The scattering length of the tail 1/r⁴ + 4/r⁶ outside a hard core in the s wave, bounded by its Born series

In the continuum in three dimensions, H = −∇² + g v(r) (ħ = 1, mass ½), with v(r) = 1/r⁴ + 4/r⁶ outside a hard core at r = 1, where the wavefunction vanishes. At zero energy and ℓ = 0 the radial function R approaches 1 − a/r. How tightly do N Born terms confine a at g = 120 and g = −2.6, and what changes with v divided by r²?

Bounds are rounded outwards (lower ones down, upper ones up), as is the limit on the eigenvalues x, but coefficients in formulas go to the nearest. Percentages, except shares of μ, come from the printed numbers.

Expand r R = Σ(−g)ⁿfₙ from the free solution f₀ = r − 1. Later orders are bounded and solve −fₙ₊₁″ = v fₙ with fₙ₊₁(1) = 0. Then a = 1 + m₀g − m₁g² + m₂g³ − …, with mₙ = fₙ₊₁(∞).

v f₀ = 1/r³ − 1/r⁴ + 4/r⁵ − 4/r⁶
f₁ = 7/15 − 1/(2r) + 1/(6r²) − 1/(3r³) + 1/(5r⁴)
m₀ = 7/15 ≈ 0.4666667
v f₁ = 7/(15r⁴) − 1/(2r⁵) + 61/(30r⁶) − 7/(3r⁷) + 13/(15r⁸) − 4/(3r⁹) + 4/(5r¹⁰)
f₂ = 107/1575 − 7/(90r²) + 1/(24r³) − 61/(600r⁴) + 7/(90r⁵) − 13/(630r⁶) + 1/(42r⁷) − 1/(90r⁸)
m₁ = 107/1575 ≈ 0.06793651
v f₂ = 107/(1575r⁴) + 611/(3150r⁶) + 1/(24r⁷) − 743/(1800r⁸) + 11/(45r⁹) − 673/(1575r¹⁰) + 211/(630r¹¹) − 59/(630r¹²) + 2/(21r¹³) − 2/(45r¹⁴)
f₃ = 20732/1447875 − 107/(9450r²) − 611/(63000r⁴) − 1/(720r⁵) + 743/(75600r⁶) − 11/(2520r⁷) + 673/(113400r⁸) − 211/(56700r⁹) + 59/(69300r¹⁰) − 1/(1386r¹¹) + 1/(3510r¹²)
m₂ = 20732/1447875 ≈ 0.01431892
m₃ ≈ 0.003170014, m₄ ≈ 0.0007087660, m₅ ≈ 0.0001588247, m₆ ≈ 0.00003560938

These are moments of a positive measure μ on the eigenvalues x of the Birman–Schwinger kernel K = √v (−∇²)⁻¹ √v, and a − 1 = ∫ g dμ/(1 + gx). Here Tr K = 11/30 ≈ 0.36667 and Tr K² = 19/350 ≈ 0.054286, which exceeds each x², so 0 < x < 1/4.2. For g > −4.2, Jensen's inequality for dμ shows that 1 + (7g/15)/(1 + 107g/735) is below a for repulsion and above it for attraction. For x dμ it gives a ≤ 1 + 7g/15 − (107g²/1575)/(1 + 145124g/688545). For (1 − 4.2x)dμ, whose mean is (m₁ − 4.2m₂)/(m₀ − 4.2m₁) ≈ 0.0429985, it gives a ≥ 1 + 0.221298g/(1 + 0.0429985g) + 0.245368g/(1 + 5g/21). With m₀m₂ − m₁² = 439891/212837625, m₀m₃ − m₁m₂ = 187027/369208125 and m₁m₃ − m₂² ≈ 0.000010328, the two-point Gauss rule sharpens the first formula to 1 + (7g/15 + 0.0464417g²)/(1 + 0.245096g + 0.00499726g²). Decimals are shown rounded, while these formulas, the Born sums and the bounds use unrounded ones. The tables use such rules for N moments, fixing nodes at the ends of the range as needed (Radau, Lobatto), and gaps are relative to a − 1 as found by direct integration.

At g = 120 the series diverges, its radius being below m₀/m₁ ≈ 6.869:
N | Born sum | lower | upper | gap
1 | 57.00 | 2.8 | 57.0 | 540%
2 | −921.3 | 4.0 | 24.0 | 199%
3 | 23820 | 6.3 | 19.8 | 134%
4 | −633500 | 8.0 | 17.4 | 94%
5 | 1.700×10⁷ | 8.3 | 12.9 | 46%
6 | −4.572×10⁸ | 10.34 | 12.7 | 24%
7 | 1.230×10¹⁰ | 10.40 | 11.32 | 9.2%
Direct integration (uncertified) gives 11.04, so the upper bound has 68% of the slack at N = 4.

At g = −2.6 the sector has no bound state, since 2.6 < 4.2:
N | Born sum | lower | upper | gap
1 | −0.2133 | −2.19 | −0.21 | 87%
2 | −0.6726 | −1.42 | −0.95 | 21%
3 | −0.9243 | −1.323 | −1.229 | 4.1%
4 | −1.069 | −1.291 | −1.2681 | 1.0%
5 | −1.153 | −1.2741 | −1.27085 | 0.14%
6 | −1.202 | −1.27116 | −1.2709767 | 0.0081%
Direct integration (uncertified) gives −1.2709806, so the four-term sum misses by 8.9% and the Gauss rule by 0.13%.

With v divided by r²:
v f₀ = 1/r⁵ − 1/r⁶ + 4/r⁷ − 4/r⁸
f₁ = 1/14 − 1/(12r³) + 1/(20r⁴) − 2/(15r⁵) + 2/(21r⁶)
m₀ = 1/14 ≈ 0.07142857
v f₁ = 1/(14r⁶) + 2/(7r⁸) − 1/(12r⁹) + 1/(20r¹⁰) − 7/(15r¹¹) + 31/(105r¹²) − 8/(15r¹³) + 8/(21r¹⁴)
f₂ = 41477/7567560 − 1/(280r⁴) − 1/(147r⁶) + 1/(672r⁷) − 1/(1440r⁸) + 7/(1350r⁹) − 31/(11550r¹⁰) + 2/(495r¹¹) − 2/(819r¹²)
m₁ = 41477/7567560 ≈ 0.005480895
m₂ ≈ 0.0005013595, m₃ ≈ 0.00004702788
Now Tr K = 61/420 ≈ 0.14524 and Tr K² = 11923/1261260 ≈ 0.0094532, so 0 < x < 1/10.2. For g > −10.2, 1 + 0.0204569g/(1 + 0.0236435g) + 0.0509717g/(1 + 5g/51) ≤ a ≤ 1 + g/14 − (41477g²/7567560)/(1 + 0.0914740g). At g = 120 that is 2.11 ≤ a ≤ 2.99, around the integrated 2.41, a gap of 62% instead of 134%. The Gauss rule 1 + (g/14 + 0.00208423g²)/(1 + 0.105912g + 0.00110784g²) gives a ≥ 2.30. Numerically, the largest x is 1/10.60 instead of 1/4.459, and its share of μ 78% instead of 60%.